Local-energy lower bounds in the S sector of charges −3, −2, +5 with masses 1, 4, 1

Particles 1, 2 and 3 have charges −3, −2, +5 and masses 1, 4, 1, and move in continuous space. With ħ = 1,
H = p₁²/2 + p₂²/8 + p₃²/2 − 15/r₁ − 10/r₂ + 6/r₁₂,
where r₁ and r₂ are measured from particle 3 and p₃ = −p₁ − p₂.
The S sector has L = 0 and even parity. Its continuum starts at E∞ = −56.25, the 1s energy of the pair (1, 3), whose reduced mass is 0.5. Bound the bottom E₁ of its spectrum from below without knowing any higher level, with gaps relative to the binding energy B = E∞ − E₁.

Bounds and the final range are rounded outwards (lower ends down, upper ends up). Gaps come from the printed numbers.

Barta's inequality. Take φ = exp(−S), which needn't be normalizable. Writing ψ = φf gives ⟨H⟩ = ∫ |φ|² Σᵢ|∇ᵢf|²/(2mᵢ) + ⟨Hφ/φ⟩, so E₁ is at least the infimum of the local energy Hφ/φ = V + Σᵢ(ΔᵢS − |∇ᵢS|²)/(2mᵢ). The poles of the potential V cancel if S's slope in each distance is exactly that pair's reduced mass times its attraction, here 0.5 × 15, 0.8 × 10 and −0.8 × 6. That gives S₀ = 7.5r₁ + 8r₂ − 4.8r₁₂ and, with θᵢ the angle at particle i,
Hφ/φ = −110.65 + 36 cos θ₁ + 9.6 cos θ₂ − 60 cos θ₃.
This is least on a straight line, since a stationary triangle would need all three cosines' coefficients to share a strict sign. With particle 1, 2 or 3 in the middle it is −197.05, −144.25 or −5.05, so E₁ ≥ −197.05. Dropping the repulsion and p₃² gives −312.5, which is worse. From above, 126 Hylleraas terms give E₁ ≤ −73.086, which sets the scale B ≈ 16.84.

Cubic corrections. Take S = S₀ + P/(ℓ² + r₁² + r₂²) with ℓ = 0.3, where the cubic P leaves those slopes unchanged wherever two particles meet. Hφ/φ is concave in P, so the best P solves a convex problem. Its terms were dropped one at a time, always the one least missed on a sample of triangles. The table admits them in the reverse order, and gives the best bound so far:
term added | E₁ ≥ | gap/B
r₁₂² | −197.05 | 7.4
r₂(r₁² − r₁₂²) | −150.7 | 4.6
r₁³ | −139.2 | 3.9
r₁₂³ | −137.4 | 3.8
r₁(r₂² − r₁₂²) | −136.9 | 3.8
[r₁r₂(r₁ + r₂ − r₁₂) + r₁₂(r₁² + r₂²)/2] | −133 | 3.6
r₂³ | −117.8 | 2.7
r₂² | −115 | 2.5
r₁² | −112.5 | 2.3
r₁₂(r₁² − r₂²) | −112.2 | 2.3
With all the terms, ℓ = 0.05 gives −133.9, ℓ = 0.1 gives −122.9, ℓ = 0.6 gives −124.7 and ℓ = 2 gives −167.4.

Certificates. Clearing denominators turns Hφ/φ − E into a polynomial of degree 11, and its Bernstein coefficients are checked to be nonnegative on boxes of size and shape that cover all triangles, however large. With P's coefficients rounded, which can cost a little,
P = 1.4r₁₂² − 3.6r₂(r₁² − r₁₂²) proves E₁ ≥ −151.2;
P = 1.6r₁₂² − 4.6r₁³ − 1.6r₁₂³ − 3.2r₁(r₂² − r₁₂²) − 4.2r₂(r₁² − r₁₂²) + 4.5[r₁r₂(r₁ + r₂ − r₁₂) + r₁₂(r₁² + r₂²)/2] proves E₁ ≥ −134.2;
P = 0.402r₁² + 0.821r₂² + 1.87r₁₂² − 5.41r₁³ − 6.02r₂³ − 4.65r₁₂³ − 5.74r₁(r₂² − r₁₂²) − 6.83r₂(r₁² − r₁₂²) + 7.45[r₁r₂(r₁ + r₂ − r₁₂) + r₁₂(r₁² + r₂²)/2] proves E₁ ≥ −112.5. On a few triangles, the local energy of S₀ compares as follows with that for the last P, whose three parts use the unrounded slopes:
r₁, r₂, r₁₂ | Hφ/φ for S₀ | S's three slopes | V | terms linear in S | quadratic term | Hφ/φ
0.1, 0.2, 0.1 | −197 | 7.17, 6.16, −0.0875 | −140 | 183 | −120 | −77
0.1, 0.2, 0.2 | −108 | 6.99, 6.41, 2.37 | −170 | 171 | −97 | −96
0.1, 0.5, 0.4 | −197 | 7.27, 1.42, 3.92 | −155 | 157 | −47 | −45
0.2, 0.1, 0.1 | −144 | 4.91, 8.33, −0.243 | −115 | 148 | −108 | −75
0.2, 0.3, 0.4 | −63 | 5.42, 4.63, 3.65 | −93 | 46 | −62 | −109
0.3, 0.4, 0.5 | −81 | 4.34, 3.67, 3.65 | −63.0 | 21.4 | −47.8 | −89.4
0.4, 0.5, 0.1 | −197 | 5.97, 4.60, −1.97 | 2.50 | 27.77 | −88.33 | −58.06
0.5, 0.2, 0.4 | −119 | 1.16, 8.00, 3.06 | −65.0 | 58.2 | −54.6 | −61.4

What holds the cubic bound down at ℓ = 0.3. The dual optimum (uncertified) is a distribution over the triangles where Hφ/φ is least. Each row merges nearby triangles and shows the heaviest:
weight | r₁, r₂, r₁₂
45% | 0.186, 0.243, 0.349
26% | 0.0936, 0.0936, ≈ 0 (flat)
13% | infinitely large, as 1.00 : 1.00 : ≈ 0 (flat)
7% | 0.192, ≈ 0, 0.192 (flat)
6% | infinitely large, as ≈ 0 : 1.00 : 1.00 (flat)
3% | ≈ 0, 0.228, 0.228 (flat)
< 1% | all others

Higher degrees. Take S = S₀ + P/(ℓ² + r₁² + r₂²)ⁿ, with P of degree 2n + 1 and ℓ from a coarse scan:
n | coefficients | ℓ | E₁ ≥ | gap/B | seconds
1 | 10 | 0.3 | −112.2 | 2.3 | 0.6
2 | 40 | 0.3 | −77.93 | 0.29 | 4
3 | 98 | 0.2 | −73.91 | 0.049 | 30
So −73.91 ≤ E₁ ≤ −73.086. The binding energy lies between 16.836 and 17.660.